Anticommutation bounds for Ising bonds with mixed axes on a gyroelongated triangular pyramid

With Pauli matrices X, Y, Z on 7 sites, H is the sum of
−XᵢXⱼ on i–j = 1–3, 2–3, 3–7
−ZᵢZⱼ on i–j = 1–2, 1–7, 2–7, 3–4, 3–6, 4–5, 4–6, 5–6
−YᵢYⱼ on i–j = 1–4, 1–5, 2–5, 2–6
Bound its lowest eigenvalue E₀.

Bounds, including those on the stars' eigenvalues, are rounded outwards (lower ones down, upper ones up). Percentages come from the printed bounds.

The 15 terms alone give E₀ ≥ −15×1 = −15. If strings P anticommute in pairs, (Σ cP)² = Σ c². Split H into such groups, and add up their minima:
  −X₁X₃ − Z₁Z₂ − Y₁Y₅ ≥ −√3
  −X₂X₃ − Z₃Z₆ − Y₂Y₆ ≥ −√3
  −X₃X₇ − Z₁Z₇ ≥ −√2
  −Z₂Z₇ ≥ −1
  −Z₃Z₄ ≥ −1
  −Z₄Z₅ − Y₁Y₄ ≥ −√2
  −Z₄Z₆ ≥ −1
  −Z₅Z₆ − Y₂Y₅ ≥ −√2
So E₀ ≥ −2×√3 − 3×√2 − 3×1 ≥ −10.707.

Halving some terms between two groups does better:
  −0.5X₁X₃ − Z₁Z₂ − Y₁Y₄ ≥ −1.5
  −0.5X₁X₃ − Z₁Z₇ − 0.5Y₁Y₅ ≥ −√1.5
  −0.5X₂X₃ − Z₂Z₇ − 0.5Y₂Y₅ ≥ −√1.5
  −0.5X₂X₃ − Z₃Z₆ − 0.5Y₂Y₆ ≥ −√1.5
  −X₃X₇ − Z₃Z₄ ≥ −√2
  −Z₄Z₅ − 0.5Y₂Y₅ ≥ −√1.25
  −Z₄Z₆ − 0.5Y₂Y₆ ≥ −√1.25
  −Z₅Z₆ − 0.5Y₁Y₅ ≥ −√1.25
So E₀ ≥ −1.5 − 3×√1.5 − √2 − 3×√1.25 ≥ −9.943.

Or split H into stars, each with half of each of one site's bonds. Their lowest eigenvalues are at least −1.501 for {1,2}, −1.803 for {3}, −1.582 for {4,6}, −1.415 for {5} and −1.119 for {7}, so E₀ ≥ −10.503.

From above, take a stabilizer state with Z₁Z₂ = Z₁Z₇ = Z₃Z₄ = Z₃Z₆ = Z₄Z₅ = +1. Then Z₂Z₇ = Z₁Z₂·Z₁Z₇ = +1, Z₄Z₆ = Z₃Z₄·Z₃Z₆ = +1 and Z₅Z₆ = Z₃Z₄·Z₃Z₆·Z₄Z₅ = +1. The other 7 terms average 0, as each anticommutes with one of these (X₁X₃ with Z₁Z₂, X₂X₃ with Z₁Z₂, X₃X₇ with Z₁Z₇, Y₁Y₄ with Z₁Z₂, Y₁Y₅ with Z₁Z₂, Y₂Y₅ with Z₁Z₂, Y₂Y₆ with Z₁Z₂). So E₀ ≤ −8×1 = −8.

Diagonalization certifies −8.86881 ≤ E₀ ≤ −8.86880. Relative to that upper bound, the groups are 12% off, the stars 18% and the stabilizer state 9.8%. A moment bound minimizes ⟨H⟩ requiring only ⟨O†O⟩ ≥ 0, for O in the span of 1 and:
  the 21 single Paulis (21 moments after symmetry): no gain over −15
  the 15 terms, knowing only which anticommute (Lovász): E₀ ≥ −9.881, 11% off
  the terms, with their true products (43 moments): E₀ ≥ −9.569, 7.9% off
  + all strings on a site or bond (215 moments): E₀ ≥ −9.124, 2.9% off
  + products of touching terms (244 moments, 0.2 s): E₀ ≥ −8.900, 0.35% off
  + products of any two terms (356 moments, 0.5 s): E₀ ≥ −8.86881, <0.001% off

Uncertified means of each type of term:
term | Lovász | last relaxation | a ground state
XX | 0.484 | 0.289 | 0.289
ZZ | 0.812 | 0.878 | 0.878
YY | 0.482 | 0.245 | 0.245